Bound states of a tree with nine attractive vertices and two leads

The wires are BC, CE, FG, IJ, IK of length 1; AB, BD, CF, FH, GI of length 2. Half-infinite leads start at A and C. A continuous ψ has the energy ∫ψ′² + Σαψ(vertex)², with α = −1 at A, B, D, E, F, G, H, I and J; α = 0 at C and K. Count the levels λ = −κ² below the continuum, and bound them.

Bounds on λ and κ are rounded outwards (lower ones down, upper ones up), and for the supersolution κ coth κℓ is rounded down and κ/sinh κℓ up. Percentages and factors come from the printed bounds, and are rounded up.

For given vertex values, named after the vertices, the least energy is approached with ψ linear on the wires and nearly constant on the leads:

−A²/2 + B² + 5C²/2 − D²/2 + F² + G²/2 − H²/2 + 3I²/2 + K² − AB − 2BC − BD − 2CE − CF − 2FG − FH − GI − 2IJ − 2IK
= −(1/2)(A + B)² − (1/2)(D + B)² + 2(B − C/2)² − (1/2)(H + F)² + (K − I)² + 2(C − E/2 − F/4)² − (1/2)(E + F/2)² + (3/2)(F − 2G/3)² − (1/6)(G + 3I)² + 2(I − J/2)² − (1/2)J².

With six negative squares, there are exactly six negative levels.

Cutting every wire at its midpoint lowers all levels, and forcing ψ = 0 at a vertex's neighbours raises the lowest. Either way, each attractive vertex is left at the centre of a star, whose κ solves one equation.

vertex | cut star | pinned star
A | κ[1 + tanh(κ)] = 1, κ ≤ 0.64 | κ[1 + coth(2κ)] = 1, κ ≥ 0.398
B, F | κ[tanh(κ/2) + 2 tanh(κ)] = 1, κ ≤ 0.67 | unbound: Σ1/ℓ = 2 ≥ 1
D, H | κ[tanh(κ)] = 1, κ ≤ 1.2 | κ[coth(2κ)] = 1, κ ≥ 0.957
E, J | κ[tanh(κ/2)] = 1, κ ≤ 1.544 | unbound: Σ1/ℓ = 1 ≥ 1
G | κ[tanh(κ/2) + tanh(κ)] = 1, κ ≤ 0.888 | unbound: Σ1/ℓ = 3/2 ≥ 1
I | κ[2 tanh(κ/2) + tanh(κ)] = 1, κ ≤ 0.745 | unbound: Σ1/ℓ = 5/2 ≥ 1

So −2.39 ≤ λ₁ ≤ −0.915.

For given vertex values, the least energy plus κ²∫ψ² is a quadratic form. Its matrix Q has the diagonal α + κ×(leads) + Σκ coth κℓ and the off-diagonals −κ/sinh κℓ. At κ = 1.04, (κ coth κℓ, κ/sinh κℓ) is (1.336, 0.841) for ℓ = 1; (1.072, 0.264) for ℓ = 2. Rounded down and applied to (1, 2, 2, 8, 6, 8, 13, 30, 41, 103, 26), Q gives

A: 1.112×1 − 0.264×2 = 0.584
B: 2.480×2 − 0.264×(1 + 8) − 0.841×2 = 0.902
C: 4.784×2 − 0.841×(2 + 6) − 0.264×8 = 0.728
D: 0.072×8 − 0.264×2 = 0.048
E: 0.336×6 − 0.841×2 = 0.334
F: 2.480×8 − 0.264×(2 + 30) − 0.841×13 = 0.459
G: 1.408×13 − 0.841×8 − 0.264×41 = 0.752
H: 0.072×30 − 0.264×8 = 0.048
I: 2.744×41 − 0.264×13 − 0.841×(103 + 26) = 0.583
J: 0.336×103 − 0.841×41 = 0.127
K: 1.336×26 − 0.841×41 = 0.255

Such a positive vector with no negative row (a supersolution) makes Q positive semidefinite, so λ₁ ≥ −1.0816. In general Q has one negative pivot for each level below −κ². Take the pivots from A to K.

At κ = 1.035 they are 1.10, 2.41, 4.48, 0.037, 0.168, 2.44, 1.11, 0.032, 2.66, 0.068, 0.016, and at 1.034 the negative one is K's −0.0057, so −1.0713 ≤ λ₁ ≤ −1.0691.
At κ = 1.004 they are 1.04, 2.32, 4.37, 0.0061, 0.088, 2.31, 1.04, −0.0015, 3.07, 0.080, 0.387, and at 1.003 the negative ones are H's −0.0031 and K's −0.028, so −1.0081 ≤ λ₂ ≤ −1.0060.
At κ = 1 they are 1.04, 2.31, 4.35, 0.0021, −0.040, 2.68, 1.08, 0.0018, 2.31, 0.00021, −463, and at 0.999 the negative ones are E's −0.22, H's −0.0031 and K's −0.22, so −1.0000 ≤ λ₃ ≤ −0.9980.
At κ = 0.817 they are 0.699, 1.82, 3.68, −0.186, 0.0033, 0.129, −5.16, 0.063, 1.98, −0.193, 1.66, and at 0.816 the negative ones are D's −0.19, F's −0.48, H's −0.029 and J's −0.11, so −0.6675 ≤ λ₄ ≤ −0.6658.
At κ = 0.463 they are 0.098, −0.584, 4.84, −0.147, 0.018, 1.30, −0.011, 8.75, 0.798, −1.10, 1.15, and at 0.462 the negative ones are B's −0.62, D's −0.16, E's −0.0036, H's −0.97 and J's −0.79, so −0.21437 ≤ λ₅ ≤ −0.21344.
At κ = 0.292 they are −0.152, 2.61, 2.53, −0.543, −0.347, 1.15, −0.264, −0.013, 41.8, 0.0050, 0.897, and at 0.291 the negative ones are A's −0.15, D's −0.54, E's −0.35, G's −0.27, H's −0.016 and K's −0.15, so −0.08527 ≤ λ₆ ≤ −0.08468.

Against those upper bounds, κ² of the deepest cut stars overstates the binding energies by at most a factor of 2.3, a factor of 2.4, 45%, a factor of 2.2, a factor of 3.7 and a factor of 6.6, and the supersolution, with κ set just above the numerical ground state's, overstates the first by at most 1.2%.

With R the inverse of the zero-energy form's matrix, changing one α by −1/Rᵥᵥ makes that form singular, and a level passes through zero.

vertex | α | Rᵥᵥ | the count becomes
A | −1 | −3/2 | 5 for α ≥ −1/3
B | −1 | 1/2 | 7 for α < −3
C | 0 | 0 | 6 for every α
D | −1 | −3/2 | 5 for α ≥ −1/3
E | −1 | −5/2 | 5 for α ≥ −3/5
F | −1 | −2 | 5 for α ≥ −1/2
G | −1 | −6 | 5 for α ≥ −5/6 ≈ −0.833
H | −1 | −4 | 5 for α ≥ −3/4
I | −1 | 0 | 6 for every α
J | −1 | −2 | 5 for α ≥ −1/2
K | 0 | 1 | 7 for α < −1